Building Bazley's bound for ¹A₁, ³A₁ and ³E in HeH₅⁵⁺ (regular octahedron, R = 3 bohr)

Two electrons move in the continuum around fixed nuclei: He and H(1) are the poles of a regular octahedron with every edge R, and H(2), H(3), H(4) and H(5) go round its equator, where R = 3. In atomic units Ĥ = h₁ + h₂ + 1/r₁₂, with h = −∇²/2 − 2/r_He − 1/r_H(1) − 1/r_H(2) − 1/r_H(3) − 1/r_H(4) − 1/r_H(5). Energies omit the nuclear repulsion, 8·1/3 + 4·2/3 + 2·1/4.243 + 2/4.243 ≈ 6.276. The point group is C4v, with He at (0, 0, 1.82), H(1) at (0, 0, −2.42) and H(2) at (2.12, 0, −0.30) and the others placed by symmetry. In each of the sectors ¹A₁ (totally symmetric), ³A₁ and ³E (transforming like x), the levels are E₀ ≤ E₁ ≤ …, with each multiplet counted once. Which configurations carry the lower bound on E₀?

Bounds are rounded outwards (lower ones down, upper ones up). Gaps and percentages come from the printed numbers.

The states of h below −1.24 are counted by the eigenvalues above 1 of its Birman–Schwinger kernel. Expanding that in 1710 Sturmians, with a bound on the rest, shows that eigenvalue number 22 is at most 0.99, so there are only 21: 7×a₁ + 5×e + 2×b₁ + 2×b₂. Gaussian orbitals |i⟩ approximate those, and 3×a₁ + b₁ + 2×e + b₂ more, marked °, allow for correlation. Bounds on their residuals prove h ≥ Σ eᵢ|i⟩⟨i| − 1.24(1 − P), where P projects on all 30. These are the main ones used below, with their radius about the centre of charge, their mean inverse distance from each kind of centre (which shows where they sit) and their e:

orbital | √⟨r²⟩ | ⟨1/r_He⟩ | ⟨1/r_H(1)⟩ | ⟨1/r_H(2)⟩ | e
1a₁ | 1.92 | 1.95 | 0.24 | 0.34 | −3.596
2a₁ | 1.93 | 0.48 | 0.48 | 0.48 | −2.726
1e | 2.23 | 0.40 | 0.34 | 0.51 | −2.417
3a₁ | 2.48 | 0.36 | 0.97 | 0.37 | −2.205
1b₁ | 2.5 | 0.34 | 0.32 | 0.56 | −2.106
4a₁ | 2.7 | 0.48 | 0.30 | 0.40 | −1.869
2e | 2.6 | 0.54 | 0.30 | 0.36 | −1.838
5a₁ | 3.0 | 0.56 | 0.40 | 0.35 | −1.651
6a₁ | 3.3 | 0.47 | 0.39 | 0.31 | −1.544
4e | 3.7 | 0.30 | 0.26 | 0.31 | −1.408
7a₁ | 4.1 | 0.30 | 0.41 | 0.27 | −1.269
6e° | 3.1 | 0.64 | 0.28 | 0.32 | −1.064
9a₁° | 3.2 | 0.65 | 0.55 | 0.32 | −0.888
10a₁° | 3.2 | 1.38 | 0.28 | 0.33 | −0.861

Without repulsion a configuration has its bare energy, the sum of its e. A state with an electron outside P is only known to lie above −3.596 − 1.24 = −4.836, a ceiling on every bound from these orbitals. Bazley's projection restores part of the repulsion: by Cauchy–Schwarz, 1/r₁₂ is at least the operator that is (Q r₁₂ Q)⁻¹ on a set Q of configurations and 0 elsewhere, so that replacement lowers every level. A bound is set either by an eigenvalue of the matrix inside Q or by something left outside. Q starts from the lowest configuration. Each later step adds the lowest one outside if that holds the bound down, and otherwise the one that gains most at that step. The first few give a certificate: with their bare energies D on a diagonal and a rounded matrix M ≥ Q r₁₂ Q, completing squares in D + M⁻¹ − x leaves as many negative ones as there are eigenvalues below x. That is done with the exact M⁻¹ and shown rounded, without terms under 0.0005, and rounding M and x can leave it a little below the table's row for the same configurations. The conclusions use each table's last row, and not these short certificates.

¹A₁ has 10·11/2 (a₁⊗a₁) + 7·8/2 (e⊗e) + 3·4/2 (b₁⊗b₁) + 3·4/2 (b₂⊗b₂) = 95 configurations. From above, 128 correlated Gaussians give −6.1848, which leaves 1.0072 to recover from bare (1a₁)².

added to Q | its bare energy | bound set by | E₀ ≥ | recovered
(1a₁)² | −3.596 − 3.596 = −7.192 | 1a₁ 2a₁ | −6.322 | 86.4%
1a₁ 2a₁ | −3.596 − 2.726 = −6.322 | Q's matrix | −6.316 | 87.0%
1a₁ 5a₁ | −3.596 − 1.651 = −5.247 | Q's matrix | −6.306 | 88.0%
1a₁ 10a₁° | −3.596 − 0.861 = −4.457 | Q's matrix | −6.293 | 89.3%
1a₁ 6a₁ | −3.596 − 1.544 = −5.140 | Q's matrix | −6.289 | 89.7%
1a₁ 7a₁ | −3.596 − 1.269 = −4.865 | Q's matrix | −6.285 | 90.1%
1a₁ 3a₁ | −3.596 − 2.205 = −5.801 | Q's matrix | −6.282 | 90.3%
all 95 |  | Q's matrix | −6.251 | 93.4%

For the first three, with x = −6.307:

rows of M | rows of M⁻¹, to four decimals | diagonal of D + M⁻¹ − x
1.141  −0.321  −0.230 | 0.9256  0.1162  0.0819 | 0.0406
−0.321  2.735  −0.252 | 0.1162  0.3831  0.0417 | 0.3681
−0.230  −0.252  2.956 | 0.0819  0.0417  0.3482 | 1.4082

The quadratic form is about 1.408(v₃ + 0.058v₁ + 0.030v₂)² + 0.367(v₂ + 0.310v₁)² + 0.0006v₁². Outside Q nothing is below 1a₁ 3a₁ at −5.801, so E₀ ≥ −6.307, against the table's −6.306.

³A₁ has 10·9/2 (a₁⊗a₁) + 7·6/2 (e⊗e) + 3·2/2 (b₁⊗b₁) + 3·2/2 (b₂⊗b₂) = 72 configurations. From above, 128 correlated Gaussians give −5.9451, which leaves 0.3769 to recover from bare 1a₁ 2a₁.

added to Q | its bare energy | bound set by | E₀ ≥ | recovered
1a₁ 2a₁ | −3.596 − 2.726 = −6.322 | Q's matrix | −5.974 | 92.3%
1a₁ 4a₁ | −3.596 − 1.869 = −5.465 | Q's matrix | −5.969 | 93.7%
1a₁ 3a₁ | −3.596 − 2.205 = −5.801 | Q's matrix | −5.965 | 94.7%
2a₁ 4a₁ | −2.726 − 1.869 = −4.595 | Q's matrix | −5.963 | 95.3%
1a₁ 5a₁ | −3.596 − 1.651 = −5.247 | Q's matrix | −5.962 | 95.5%
2a₁ 6a₁ | −2.726 − 1.544 = −4.270 | Q's matrix | −5.961 | 95.8%
2a₁ 9a₁° | −2.726 − 0.888 = −3.614 | Q's matrix | −5.959 | 96.3%
all 72 |  | Q's matrix | −5.954 | 97.6%

For the first three, with x = −5.967:

rows of M | rows of M⁻¹, to four decimals | diagonal of D + M⁻¹ − x
2.88  −0.45  −0.54 | 0.3670  0.0597  0.0556 | 0.0120
−0.45  2.86  −0.10 | 0.0597  0.3597  0.0186 | 0.8617
−0.54  −0.10  3.67 | 0.0556  0.0186  0.2812 | 0.4472

The quadratic form is about 0.862(v₂ + 0.069v₁ + 0.022v₃)² + 0.447(v₃ + 0.122v₁)² + 0.0012v₁². Outside Q nothing is below 1a₁ 5a₁ at −5.247, so E₀ ≥ −5.967, against the table's −5.965.

³E has 10·7 (a₁⊗e) + 7·3 (e⊗b₁) + 7·3 (e⊗b₂) = 112 configurations. From above, 128 correlated Gaussians give −5.6371, which leaves 0.3759 to recover from bare 1a₁ 1e.

added to Q | its bare energy | bound set by | E₀ ≥ | recovered
1a₁ 1e | −3.596 − 2.417 = −6.013 | Q's matrix | −5.666 | 92.3%
1a₁ 2e | −3.596 − 1.838 = −5.434 | Q's matrix | −5.661 | 93.6%
1a₁ 4e | −3.596 − 1.408 = −5.004 | Q's matrix | −5.657 | 94.7%
1e 4a₁ | −2.417 − 1.869 = −4.286 | Q's matrix | −5.655 | 95.2%
2a₁ 2e | −2.726 − 1.838 = −4.564 | Q's matrix | −5.654 | 95.5%
1b₁ 2e | −2.106 − 1.838 = −3.944 | Q's matrix | −5.653 | 95.8%
2a₁ 6e° | −2.726 − 1.064 = −3.790 | Q's matrix | −5.653 | 95.8%
all 112 |  | Q's matrix | −5.647 | 97.4%

For the first three, with x = −5.658:

rows of M | rows of M⁻¹, to four decimals | diagonal of D + M⁻¹ − x
2.88  −0.51  −0.43 | 0.3645  0.0667  0.0363 | 0.0095
−0.51  2.66  0.23 | 0.0667  0.3901  −0.0157 | 0.6141
−0.43  0.23  3.89 | 0.0363  −0.0157  0.2620 | 0.9160

The quadratic form is about 0.916(v₃ + 0.040v₁ − 0.017v₂)² + 0.614(v₂ + 0.110v₁)² + 0.0006v₁². Outside Q nothing is below 2a₁ 1e at −5.143, so E₀ ≥ −5.658, against the table's −5.657.

Taking out of the full Q every configuration with an orbital of one symmetry lowers the bounds by:

orbitals | ¹A₁ | ³A₁ | ³E
a₁ | 0.941 (to bare (1a₁)²) | 0.368 (to bare 1a₁ 2a₁) | 0.366 (to bare 1a₁ 1e)
e | 0.014 | 0.002 | 0.366 (to bare 1a₁ 1e)
b₁ | under 0.001 | under 0.001 | 0.002
b₂ | 0.001 | under 0.001 | 0.001

The full bounds took 25 s. In the vector that attains each (uncertified), the slack comes from the projected repulsion and from replacing h by e. Those two parts reach from the unrounded bound up to that vector's own true energy, and so need not add up to the gap to the Gaussians' upper bound. That gap is also given relative to the ionization energy (the ion's ground energy, from a separate trial function, less this level's upper bound: −3.591 + 6.184 = 2.593 for ¹A₁, −3.591 + 5.945 = 2.354 for ³A₁, −3.591 + 5.637 = 2.046 for ³E).

sector | leading weights | true − projected repulsion | ⟨h₁ + h₂⟩ − bare | gap
¹A₁ | (1a₁)² 0.855, 1a₁ 2a₁ 0.129, 1a₁ 5a₁ 0.0044 | 0.8793 − 0.7966 = 0.0827 | 0.0086 | 0.0662 (2.6%)
³A₁ | 1a₁ 2a₁ 0.974, 1a₁ 3a₁ 0.018, 1a₁ 4a₁ 0.0049 | 0.3543 − 0.3513 = 0.0030 | 0.0060 | 0.0089 (0.38%)
³E | 1a₁ 1e 0.981, 1a₁ 2e 0.015, 1a₁ 4e 0.0020 | 0.3585 − 0.3530 = 0.0055 | 0.0052 | 0.0099 (0.48%)